The spin of five strongly repelling electrons on a six-site cluster with 12 bonds

The six sites have one orbital each, and the 12 bonds are 1–2–3–4–5–6, 1–3, 1–4, 1–5, 2–4, 2–5, 3–5 and 4–6. The Hamiltonian is H = −t Σ hᵢⱼ + U Σ nᵢ↑nᵢ↓, where hᵢⱼ = Σσ (c†ᵢσ cⱼσ + h.c.) hops along a bond. Here t = 1, so energies are in units of t.

This finite Hubbard model holds five electrons, and E(S) is its lowest energy with total spin S. Which spin does the ground state have at large U, and from which U on can that be proved?

Each U that suffices for the proof is rounded up, as are bounds marked ≤. Ratios come from the printed numbers.

The one-electron levels are −4.20147, −0.54510, 1 (three times) and 1.74657. The fully polarized state fills the lowest five, for an energy of −1.7466 at any U. There is one hole, and the product of the matrix elements −t is negative around the loop through sites 1, 2 and 3, so Nagaoka's sign condition fails. Let T be the hopping, P project on states with no doubly occupied site, and Q = 1 − P. At U = ∞ only PTP is left.

S | multiplets in P | in Q | lowest of T | lowest of PTP
1/2 | 30 | 180 | −8.4931 | −2.5141
3/2 | 24 | 60 | −6.9480 | −2.4039
5/2 | 6 | 0 | −1.7466 | −1.7466

The doublet wins at U = ∞, and since that state feels no repulsion, its energy E* ≈ −2.5141 is an upper bound at every U. For another spin, let γ be the height of PTP above E*, and κ the depth of T below E*, so that Q(H − E*)Q ≥ U − κ. With B = QTP, the Schur complement shows that this spin lies above E* once U > κ + ‖B(PTP − E*)⁻¹B†‖, and more crudely once U > κ + ‖B‖²/γ. For S = 3/2 the crude value is about 4.4339 + 17.00/0.1102. Keeping all of QHQ gives the exact U at which the spin passes E*. Each value is rounded up and verified (<0.01 s in all), and covers every larger U. S = 5/2 has no states in Q, and stays above E*.

S | κ | γ | ‖B‖² | U that suffices: crude | with the resolvent | with all of QHQ
3/2 | 4.4339 | 0.1102 | 17.00 | 159 | 153 | 148

So the ground state is a doublet for every U ≥ 148. The crude test asks for 1.07 times that, and the resolvent for 1.03 times. The doublet's own energy is lower at finite U, and an upper bound found at one U holds for all smaller U. Using it in place of E* extends the proof a step at a time.

from U | E(1/2) ≤ | first other spin to reach it | proved down to U
148 | −2.6506 | 3/2 | 65.4
65.4 | −2.8198 | 3/2 | 38.3
38.3 | −3.0281 | 3/2 | 25.1
25.1 | −3.2811 | 3/2 | 17.4
17.4 | −3.5854 | 3/2 | 12.5
12.5 | −3.9397 | 3/2 | 9.08
9.08 | −4.3556 | 3/2 | 6.58
6.58 | −4.8375 | 3/2 | 4.63

Together these prove S = 1/2 for all U ≥ 4.63, where we stop. Uncertified values of E(S) − E*, for the spins that depend on U, are:

U | S = 1/2 | S = 3/2
5 | −2.768 | −2.216
10 | −1.709 | −1.310
20 | −0.945 | −0.661
50 | −0.397 | −0.210
100 | −0.201 | −0.052
200 | −0.101 | 0.029
500 | −0.041 | 0.078

Other electron numbers N < 6 go the same way.

N | E* | other S | κ | γ | ‖B‖² | U with the resolvent | with all of QHQ
2 | −6.5437 (S = 0) | 1 | −1.7971 | 1.7971 | 0.00 | 0 | 0
3 | −6.4164 (S = 1/2) | 3/2 | −2.6698 | 2.6698 | 0.00 | 0 | 0
4 | −4.5616 (S = 0) | 1 | 3.3864 | 0.1639 | 18.39 | 114 | 108
4 | the same | 2 | −1.8150 | 1.8150 | 0.00 | 0 | 0